Lehmann's bounds on three ¹A₁ levels of BeHe₂⁶⁺ (isosceles triangle with apex angle 90°, R = 0.6 bohr)

Two electrons move in the continuum around fixed nuclei: He(1) and He(2) are each a distance R from Be, at an angle of 90°, where R = 0.6. In atomic units Ĥ = h₁ + h₂ + 1/r₁₂, with h = −∇²/2 − 2/r_He(1) − 4/r_Be − 2/r_He(2). Energies omit the nuclear repulsion, 2·8/0.6 + 4/0.8485 ≈ 31.381. The point group is C2v, with He(1) at (0, 0.42, −0.21), Be at (0, 0, 0.21) and He(2) at (0, −0.42, −0.21). In the sector ¹A₁ (totally symmetric), the levels are E₀ ≤ E₁ ≤ …, with each multiplet counted once. Enclose the lowest few together.

Energy bounds are rounded outwards (lower ones and ρ down, upper ones up), and certified gaps are rounded up. Heights above E₀ and their percentages come from the printed bounds.

The states of h below −2.5 are counted by the eigenvalues above 1 of its Birman–Schwinger kernel. Expanding that in 1518 Sturmians, with a bound on the rest, shows that eigenvalue number 15 is at most 0.916, so there are only 14: 7×a₁ + 3×b₂ + 3×b₁ + a₂. Gaussian orbitals |i⟩ approximate those, and 5×a₁ + 3×b₂ + a₂ + 2×b₁ more allow for correlation. Bounds on their residuals prove h ≥ Σ eᵢ|i⟩⟨i| − 2.5(1 − P), where P projects on all 25. These are the main ones used below, with their radius about the centre of charge, their mean inverse distance from each kind of centre (which shows where they sit) and their e:

orbital | √⟨r²⟩ | ⟨1/r_He(1)⟩ | ⟨1/r_Be⟩ | e
1a₁ | 0.432 | 1.84 | 3.95 | −14.886
2a₁ | 0.739 | 1.76 | 1.96 | −7.799
3a₁ | 1.2 | 0.96 | 1.34 | −5.311
4a₁ | 1.4 | 1.01 | 0.90 | −3.784
5a₁ | 1.6 | 0.81 | 0.85 | −3.414
6a₁ | 1.7 | 0.76 | 0.83 | −3.365
7a₁ | 2.4 | 0.54 | 0.68 | −2.687

Without repulsion a configuration has its bare energy, the sum of its e. A state with an electron outside P is only known to lie above −14.886 − 2.5 = −17.386, a ceiling on every bound from these orbitals. Bazley's projection restores part of the repulsion: by Cauchy–Schwarz, 1/r₁₂ is at least the operator that is (Q r₁₂ Q)⁻¹ on a set Q of configurations and 0 elsewhere, so that replacement lowers every level.

Alone in Q, a configuration is lifted by 1/⟨r₁₂⟩, which is less than its true ⟨1/r₁₂⟩, while the others stay at their bare energies. The lowest few are:

sector | configuration | bare | ⟨r₁₂⟩ | bare + 1/⟨r₁₂⟩ | ⟨1/r₁₂⟩
¹A₁ | (1a₁)² | −14.886 − 14.886 = −29.772 | 0.5300 | −27.89 | 2.53
¹A₁ | 1a₁ 2a₁ | −14.886 − 7.799 = −22.685 | 0.7378 | −21.33 | 1.90
¹A₁ | 1a₁ 3a₁ | −14.886 − 5.311 = −20.197 | 1.116 | −19.30 | 1.26
¹A₁ | 1a₁ 4a₁ | −14.886 − 3.784 = −18.670 | 1.387 | −17.95 | 0.917
¹A₁ | 1a₁ 5a₁ | −14.886 − 3.414 = −18.300 | 1.531 | −17.65 | 0.843
¹A₁ | 1a₁ 6a₁ | −14.886 − 3.365 = −18.251 | 1.569 | −17.61 | 0.807
¹A₁ | 1a₁ 7a₁ | −14.886 − 2.687 = −17.573 | 2.196 | −17.12 | 0.643

That projection supplies a ρ ≤ Eₙ. Take the lowest n Ritz functions ψ of K correlated Gaussians, with upper bounds λ and residuals r = (Ĥ − λ)ψ. If their matrix of (Ĥ − x)(Ĥ − ρ) has k negative eigenvalues, then at least k levels lie between x and ρ, so Eₙ₋ₖ > x. That is Lehmann's bound. Even with half its kinetic energy, h is certified to stay above −24. So with T the electrons' kinetic energy and any s > 0, Ĥ + c ≥ (T + s)/2 for c = 48 + s/2. Dividing the product by Ĥ + c gives a weighted bound, in which (ρ + c)μ takes the place of ‖r‖² when x is near λ, for a certified μ ≥ 2⟨r|(T + s)⁻¹|r⟩. For comparison, "one by one" estimates the gap from applying that to single functions from the top down, each taking as its ρ the better of the result for the level above and Bazley's bound on it.

¹A₁ has 12·13/2 (a₁⊗a₁) + 6·7/2 (b₂⊗b₂) + 5·6/2 (b₁⊗b₁) + 2·3/2 (a₂⊗a₂) = 117 configurations. With Q made from the lowest orbitals:

orbitals | size of Q | E₀ ≥ | E₁ ≥ | E₂ ≥ | E₃ ≥
1 | 1 | −27.886 | −22.685 | −20.197 | −18.670
2 | 2 | −27.868 | −22.685 | −20.197 | −18.670
3 | 4 | −27.814 | −21.274 | −20.197 | −18.670
4 | 5 | −27.807 | −21.273 | −20.197 | −18.670
6 | 12 | −27.756 | −21.250 | −19.250 | −18.300
9 | 20 | −27.752 | −21.223 | −19.247 | −18.251
14 | 41 | −27.729 | −21.202 | −19.203 | −17.926
19 | 69 | −27.693 | −21.122 | −19.196 | −17.866
25 | 117 | −27.532 | −21.009 | −19.082 | −17.844

Take n = 3, ρ = −17.844, s = 10 and c = 53. In brackets is each Ritz value's gap to its weighted lower bound, with both rounded outwards:

K | λ₀ | λ₁ | λ₂ | seconds
12 | −27.264 (0.919) | −20.710 (6.150) | −18.839 (5.403) | 0.9
24 | −27.348 (0.187) | −20.846 (1.167) | −18.989 (1.962) | 1.8
48 | −27.365 (0.039) | −20.889 (0.201) | −19.021 (0.469) | 4.5
96 | −27.3687 (0.0059) | −20.896 (0.031) | −19.028 (0.065) | 12
192 | −27.36924 (0.00070) | −20.8973 (0.0037) | −19.0289 (0.0085) | 40
384 | −27.369302 (0.000080) | −20.89741 (0.00047) | −19.0290 (0.0011) | 160

At K = 384, the certified gaps compare with the estimates from the matrix's diagonal alone:

level | ‖r‖²/(ρ − λ) | unweighted gap | μ(ρ + c)/(ρ − λ) | weighted gap | one by one
E₀ | 1.50/9.525302 ≈ 0.16 | 0.16 | 2.15×10⁻⁵·35.156/9.525302 ≈ 7.9×10⁻⁵ | 0.000080 | 0.00011
E₁ | 1.38/3.05341 ≈ 0.45 | 0.46 | 4.03×10⁻⁵·35.156/3.05341 ≈ 0.00046 | 0.00047 | 0.00073
E₂ | 1.82/1.1850 ≈ 1.5 | 1.6 | 3.55×10⁻⁵·35.156/1.1850 ≈ 0.0011 | 0.0011 | 0.0011

level | leading configurations (uncertified) | best enclosure | height above E₀
E₀ | (1a₁)² 98% | [−27.369382, −27.369302] | —
E₁ | 1a₁ 2a₁ 97% | [−20.89788, −20.89741] | [6.471422, 6.471972] (±0.0042%)
E₂ | 1a₁ 3a₁ 96% | [−19.0301, −19.0290] | [8.339202, 8.340382] (±0.0071%)